Barta's bound for the XXZ model on a 9-site fragment of the face-centred cubic lattice

For 9 spins 1/2, H = Σ (−SᵢˣSⱼˣ − SᵢʸSⱼʸ − 0.5 SᵢᶻSⱼᶻ) over 12 bonds: 1–3, 1–4, 2–4, 2–5, 3–4, 3–6, 3–7, 4–5, 4–6, 4–9, 5–8, 5–9. Bound the lowest energy E with total Sᶻ = 1/2, and the step from E to the lowest energy with Sᶻ = 3/2.

Bounds are rounded outwards (lower ones down, upper ones up) unless marked “about”, and the stars' minima are rounded down. Errors and the step's range come from the printed bounds.

Every exchange element is −1/2, though the graph has odd loops, so E ≥ min Hψ/ψ for any ψ > 0 on the 126 configurations with 4 spins down. If a counts antiparallel bonds, ψ = 1 has Hψ/ψ = −1.5 − 0.25a. As a is at most 9 and averages 12×2×4×5/(9×8) = 20/3, −3.75 ≤ E ≤ −3.166.

Take ψ = tᵃ with t = 1.09. Exchanging an antiparallel bond's spins adds −½t^(the change in a) to the diagonal energy. The worst configuration at each a:
a | configurations | down spins of the worst | Hψ/ψ
9 | 8 | {1,4,5,7} | 0.75 − ½(2 + 2t⁻¹ + 5t⁻²) ≥ −3.272
8 | 23 | {1,3,4,5} | 0.5 − ½(t + 4 + t⁻¹ + 2t⁻²) ≥ −3.346
7 | 46 | {1,2,5,7} | 0.25 − ½(t² + t + 4 + t⁻¹) ≥ −3.348
6 | 27 | {1,2,3,4} | −½(3t² + t + 2) ≥ −3.328
5 | 14 | {1,3,6,8} | −0.25 − ½(t³ + 3t² + t) ≥ −3.225
4 | 6 | {1,3,7,8} | −0.5 − ½(2t⁴ + t³ + t²) ≥ −3.154
3 | 2 | {1,3,6,7} | −0.75 − ½(t⁴ + 2t²) ≥ −2.644
So E ≥ −3.348. Raising t worsens the row a = 7, and lowering it a = 8. Numerically, those values of a hold 38% and 25% of the true state's weight.

For comparison, a star of d bonds with Sᶻ = m has its lowest level at −Δ/4 − ½√((d+1)²/4 + (Δ² − 1)m²) if |m| ≤ (d − 1)/2, where Δ = −0.5 is the zz coupling. Its polarized states, at Δd/4, lie higher. H is half the sum of the stars of 1, 2, 4 and 6 bonds around every site, with the minima 0.125 − 2/4, 0.125 − ½√(1.5² − 0.75×0.5²), 0.125 − ½√(2.5² − 0.75×0.5²) and 0.125 − ½√(3.5² − 0.75×0.5²), so E ≥ ½(−2×0.375 − 4×0.594 − 2×1.107 − 1.612) = −3.476.

The eigenvector certifies −3.21806 ≤ E ≤ −3.21805. Barta's and Rayleigh's bounds, each optimized, with parameters counted after symmetry and errors relative to that upper end:
  tᵃ (1 parameter): −3.347 (4.0%) and −3.206 (0.37%)
  a factor per bond and site (7 parameters): −3.282 (2.0%) and −3.2106 (0.23%)
  + pairs at distance 2 (12 parameters): −3.229 (0.34%) and −3.21799 (0.0019%)
  + all pairs (12 parameters): −3.229 (0.34%) and −3.21799 (0.0019%)
Rayleigh's best t is about 1.103, and at its unrounded value Barta's bound is about −3.38.

With 3 spins down, such functions give [−3.088, −3.077]. So by them alone the step lies between −3.088 + 3.21799 = 0.12999 and −3.077 + 3.229 = 0.152. That sector's eigenvector certifies [−3.07707, −3.07706], and the two eigenvectors narrow the difference to [0.14098, 0.141].